Which solvable potential comes closest to a Coulomb-plus-logarithmic potential for bottomonium?

In the continuum in three dimensions, H = −0.2∇² + V(r), in GeV and GeV⁻¹, for two quarks of mass 5, with V(r) = −0.3/r + 0.6 ln r. With n radial nodes, bound the levels (n = 1, ℓ = 2), (n = 2, ℓ = 1), (n = 0, ℓ = 4) and (n = 3, ℓ = 0) by pointwise comparison with solvable potentials. Errors, in brackets, are relative to the kinetic energy.

Bounds are rounded outwards (lower ones down, upper ones up). Errors and the gap come from the printed numbers.

Let U be V plus the centrifugal term. If U − W ≥ c everywhere, min–max puts each level above c plus W's level, and U − W ≤ c puts it below. Each c is proved in interval arithmetic, for rounded parameters. Only some of the forms tried are listed. On each side the last is the best, leaving aside any that barely improves on a simpler one. Errors are measured from the middle of the node count's interval.

For n = 1, ℓ = 2, U = −0.3/r + 0.6 ln r + 1.2/r², and a validated node count gives 1.00878 < E < 1.00879, with a kinetic energy near 0.349.
- The Coulomb form, W = 0.2[s(s − 1)/r² − b/r], has the level 0.2[−b²/(2n + 2s)²]. With s = 3 and b = 10.6: W = 1.2/r² − 2.12/r and U − W ≥ 1.2657, tightest at r ≈ 3.0. Adding 0.2[−(10.6/8)²] ≈ −0.3511 gives E ≥ 0.914 (27%).
- The Pöschl–Teller form, W = 0.2[α²s(s − 1)/sinh²(αr) − α²b(b + 1) sech²(αr)], has the level 0.2[−α²(b − s − 2n)²] if b > s + 2n. With α = 0.27, s = 2.36 and b = 7.91: W = 0.046795968/sinh²(0.27r) − 1.027570698 sech²(0.27r) and U − W ≥ 1.1805, tightest at r ≈ 1.4 and 4.7. Adding 0.2[−(0.27·3.55)²] ≈ −0.1837 gives E ≥ 0.996 (3.7%).
- From below, the search found no gain from moving s away from 3 in the Coulomb form.
- The oscillator form, W = 0.2[s(s − 1)/r² + b²r²], has the level 0.2[b(4n + 2s + 1)]. With s = 3 and b = 0.305: W = 1.2/r² + 0.018605r² and U − W ≤ 0.4616, tightest at r ≈ 4.2. Adding 0.2[0.305·11] ≈ 0.6710 gives E ≤ 1.133 (36%).
- The trigonometric Rosen–Morse form, W = 0.2[s(s − 1)α²/sin²(αr) − bα cot(αr)], has the level 0.2[−b²/(2n + 2s)² + α²(n + s)²] inside a wall at π/α. With α = 0.24, s = 3.67 and b = 10.6: W = 0.112883328/sin²(0.24r) − 0.5088 cot(0.24r) and U − W ≤ 1.02204, tightest at r ≈ 4.7. Adding 0.2[1.1208² − (10.6/9.34)²] ≈ −0.00636 gives E ≤ 1.0157 (2.0%).
- From above, the search found no gain from moving s away from 3 in the oscillator form.
The gap is 5.6%. This is how far the two best curves lie from U:
r | 1.1 | 1.8 | 4.2 | 5.3 | 6.5
probability inside r | 2% | 15% | 51% | 85% | 98%
Pöschl–Teller, below | 0.0225 | 0.0112 | 0.0024 | 0.0044 | 0.0347
trigonometric Rosen–Morse, above | 0.0214 | 0.0060 | 0.0012 | 0.0022 | 0.0241

For n = 2, ℓ = 1, U = −0.3/r + 0.6 ln r + 0.4/r², and a validated node count gives 1.0703 < E < 1.0704, with a kinetic energy near 0.349.
- Coulomb, with s = 2 and b = 10.6: W = 0.4/r² − 2.12/r and U − W ≥ 1.2657, tightest at r ≈ 3.0. Adding 0.2[−(10.6/8)²] ≈ −0.3511 gives E ≥ 0.914 (45%).
- Pöschl–Teller, with α = 0.3, s = 1.43 and b = 8.01: W = 0.0110682/sinh²(0.3r) − 1.2990618 sech²(0.3r) and U − W ≥ 1.1539, tightest at r ≈ 0.82 and 5.0. Adding 0.2[−(0.3·2.58)²] ≈ −0.1198 gives E ≥ 1.034 (10%).
- Oscillator, with s = 2 and b = 0.256: W = 0.4/r² + 0.0131072r² and U − W ≤ 0.578, tightest at r ≈ 5.0. Adding 0.2[0.256·13] ≈ 0.6656 gives E ≤ 1.244 (50%).
- Trigonometric Rosen–Morse, with α = 0.25, s = 2.68 and b = 9.37: W = 0.05628/sin²(0.25r) − 0.4685 cot(0.25r) and U − W ≤ 1.0161, tightest at r ≈ 0.98 and 5.4. Adding 0.2[1.17² − (9.37/9.36)²] ≈ 0.0734 gives E ≤ 1.090 (5.6%).

For n = 0, ℓ = 4, U = −0.3/r + 0.6 ln r + 4/r², and a validated node count gives 1.09331 < E < 1.09332, with a kinetic energy near 0.339.
- Coulomb, with s = 5 and b = 13: W = 4/r² − 2.6/r and U − W ≥ 1.4062, tightest at r ≈ 3.8. Adding 0.2[−(13/10)²] ≈ −0.3380 gives E ≥ 1.068 (7.5%).
- Pöschl–Teller, with α = 0.2, s = 4.16 and b = 9.77: W = 0.1051648/sinh²(0.2r) − 0.8417832 sech²(0.2r) and U − W ≥ 1.343, tightest at r ≈ 2.8 and 4.9. Adding 0.2[−(0.2·5.61)²] ≈ −0.25178 gives E ≥ 1.0912 (0.62%).
- Oscillator, with s = 5 and b = 0.304: W = 4/r² + 0.0184832r² and U − W ≤ 0.4638, tightest at r ≈ 4.3. Adding 0.2[0.304·11] ≈ 0.6688 gives E ≤ 1.133 (12%).
- Trigonometric Rosen–Morse, with α = 0.17, s = 5.98 and b = 15.5: W = 0.172130712/sin²(0.17r) − 0.527 cot(0.17r) and U − W ≤ 1.2237, tightest at r ≈ 5.2. Adding 0.2[1.0166² − (15.5/11.96)²] ≈ −0.12922 gives E ≤ 1.0945 (0.35%).

For n = 3, ℓ = 0, U = −0.3/r + 0.6 ln r, and a validated node count gives 1.1285 < E < 1.1286, with a kinetic energy near 0.352.
- Coulomb, with s = 1 and b = 10.6: W = −2.12/r and U − W ≥ 1.2657, tightest at r ≈ 3.0. Adding 0.2[−(10.6/8)²] ≈ −0.3511 gives E ≥ 0.914 (61%).
- Pöschl–Teller, with α = 0.41, s = 0.62 and b = 7.93: W = −0.007920872/sinh²(0.41r) − 2.380796938 sech²(0.41r) and U − W ≥ 1.0581, tightest at r ≈ 0.22 and 4.8. Adding 0.2[−(0.41·1.31)²] ≈ −0.0577 gives E ≥ 1.000 (37%).
- Oscillator, with s = 1 and b = 0.215: W = 0.009245r² and U − W ≤ 0.6924, tightest at r ≈ 5.9. Adding 0.2[0.215·15] ≈ 0.6450 gives E ≤ 1.338 (60%).
- Trigonometric Rosen–Morse, with α = 0.27, s = 1.71 and b = 7.48: W = 0.017701578/sin²(0.27r) − 0.40392 cot(0.27r) and U − W ≤ 0.9875, tightest at r ≈ 0.56 and 5.9. Adding 0.2[1.2717² − (7.48/9.42)²] ≈ 0.1973 gives E ≤ 1.185 (16%).

By these comparisons, the step from (n = 1, ℓ = 2) up to (n = 2, ℓ = 1) is between 0.018 and 0.094, which proves their order.